Glauber dynamics of a lattice gas on the stack of kagome layers

Every site of the stack of kagome layers (each site has 4 in-plane bonds and 2 interlayer bonds) has a particle (●) or none (○). A configuration's weight has a factor 2 per bond with both ends occupied and 1/5 per particle. At rate 1 each site is redrawn given the rest. Bound the generator's least nonzero decay rate Δ, for all large periodic systems whose sides are multiples of 6 cells.

All bounds and ranges are rounded outwards (lower limits down, upper ones up). The percentage width comes from the printed bounds.

Dobrushin's bound. A one-site difference between two coupled copies heals at rate 1. It spreads to a neighbour no faster than its influence, the total variation by which it changes that neighbour's law. So Δ ≥ 1 − Σ influence. Throughout, outside neighbours are treated as independent, even if shared or adjacent, which only adds cases. A site's law, as one neighbour (the partner) changes, with one row for each value of its odds:
other neighbours | odds ●:○ without the partner | P(●) if the partner is ●, ○ | influence
in-plane bond:
in-plane ●●●, interlayer ●● | 32:5 | 64/69, 32/37 | 160/2553
in-plane ●●●, interlayer ●○ | 16:5 | 32/37, 16/21 | 80/777
in-plane ●●●, interlayer ○○ | 8:5 | 16/21, 8/13 | 40/273
in-plane ●●○, interlayer ○○ | 4:5 | 8/13, 4/9 | 20/117
in-plane ●○○, interlayer ○○ | 2:5 | 4/9, 2/7 | 10/63
in-plane ○○○, interlayer ○○ | 1:5 | 2/7, 1/6 | 5/42
interlayer bond:
in-plane ●●●●, interlayer ● | 32:5 | 64/69, 32/37 | 160/2553
in-plane ●●●●, interlayer ○ | 16:5 | 32/37, 16/21 | 80/777
in-plane ●●●○, interlayer ○ | 8:5 | 16/21, 8/13 | 40/273
in-plane ●●○○, interlayer ○ | 4:5 | 8/13, 4/9 | 20/117
in-plane ●○○○, interlayer ○ | 2:5 | 4/9, 2/7 | 10/63
in-plane ○○○○, interlayer ○ | 1:5 | 2/7, 1/6 | 5/42
Here 1 − (4·20/117 + 2·20/117) is −1/39, so it fails.

Pairs. Minus the generator is a sum H of projectors hₓ = 1 − (conditional average over site x), which commute unless adjacent, so H² ≥ H + Σ{h,h′} over bonds. Also {h,h′} ≥ −c(h + h′), with c the two sites' maximal correlation given the rest. The largest distinct values:
bond | their odds without each other | joint weights | c²
in-plane | 4:5, 4:5 | [[32,20], [20,25]] | 400²/(52·45·52·45) = 400/13689
interlayer | 4:5, 4:5 | [[32,20], [20,25]] | 400²/(52·45·52·45) = 400/13689
So the largest c on each bond equals the largest influence, and this gains nothing on Dobrushin.

The coefficient of h may depend on the other sites, which h leaves alone. An exact check shows {h,h′} + ah + a′h′ ≥ 0 with these a, listed by the site's odds without its partner, for partner ●, ○:
interlayer bond: 32:5 → 0.152, 0.013; 16:5 → 0.18, 0.035; 8:5 → 0.21, 0.074; 4:5 → 0.23, 0.113; 2:5 → 0.229, 0.139; 1:5 → 0.216, 0.152
in-plane bond: 32:5 → 0.152, 0.013; 16:5 → 0.18, 0.035; 8:5 → 0.21, 0.074; 4:5 → 0.23, 0.113; 2:5 → 0.229, 0.139; 1:5 → 0.216, 0.152
Over its bonds, a site's a add up, for example, to 2·0.18 + 0.013 + 3·0.18 = 0.913 amid in-plane ●●●○, interlayer ●●; 2·0.074 + 0.074 + 3·0.23 = 0.912 amid in-plane ●●●○, interlayer ○○; 2·0.21 + 2·0.035 + 2·0.21 = 0.91 amid in-plane ●●○○, interlayer ●●; 0.074 + 0.23 + 2·0.074 + 2·0.23 = 0.912 amid in-plane ●●○○, interlayer ●○; 2·0.113 + 2·0.113 + 2·0.229 = 0.91 amid in-plane ●●○○, interlayer ○○; 2·0.23 + 3·0.074 + 0.23 = 0.912 amid in-plane ●○○○, interlayer ●●; 0.113 + 0.229 + 3·0.113 + 0.229 = 0.91 amid in-plane ●○○○, interlayer ●○; 2·0.229 + 4·0.113 = 0.91 amid in-plane ○○○○, interlayer ●●. The largest possible sum is 0.913, so Δ ≥ 0.087.

Clusters. A semidefinite program shares the products in H² among the bonds and the connected sets of k sites, so that each set's Σb{h,h′} + Σah is ≥ 0 for every boundary. Then Δ ≥ 1 − Σa, summed over the sets that contain a site.
k | shapes | boundary cases | Δ ≥ (each a constant) | Δ ≥ (each a depends on the neighbours) | unknowns in the latter | seconds
2 | 2 | 42 | fails (≈ −0.026) | 0.0921 | 24 | 0.06
3 | 4 | 467 | 0.00704 | 0.123 | 145 | 1
Without the positive products of non-neighbours, k = 3 gives 0.116.

Upper bound. Δ ≤ ⟨H²⟩/⟨H⟩ for any test function. Take Σεₓuₓ, with u = 1, 0 on ●, ○ and ε of one sign. With dₓ = hₓuₓ, the ratio is 1 + 2Σ_bonds Re(ε*ε′)⟨dd′⟩/Σ_sites |ε|²⟨d²⟩. Each average lies between its extremes over all boundary conditions of a surrounding patch:
patch | ⟨d²⟩ | ⟨dd′⟩ in-plane | ⟨dd′⟩ interlayer | Δ ≤
12 sites (0.06 s) | 0.097 to 0.212 | −0.0329 to −0.008 | −0.032 to −0.0079 | 0.775
14 sites (0.09 s) | 0.098 to 0.208 | −0.0321 to −0.0083 | −0.0315 to −0.0081 | 0.763
20 sites (2 s) | 0.102 to 0.204 | −0.0305 to −0.0087 | −0.0301 to −0.0085 | 0.747
Per cell, the last is 1 + (−12·0.0087 − 6·0.0085)/(3·0.204). So 0.123 ≤ Δ ≤ 0.747, a width of 84% of the upper bound.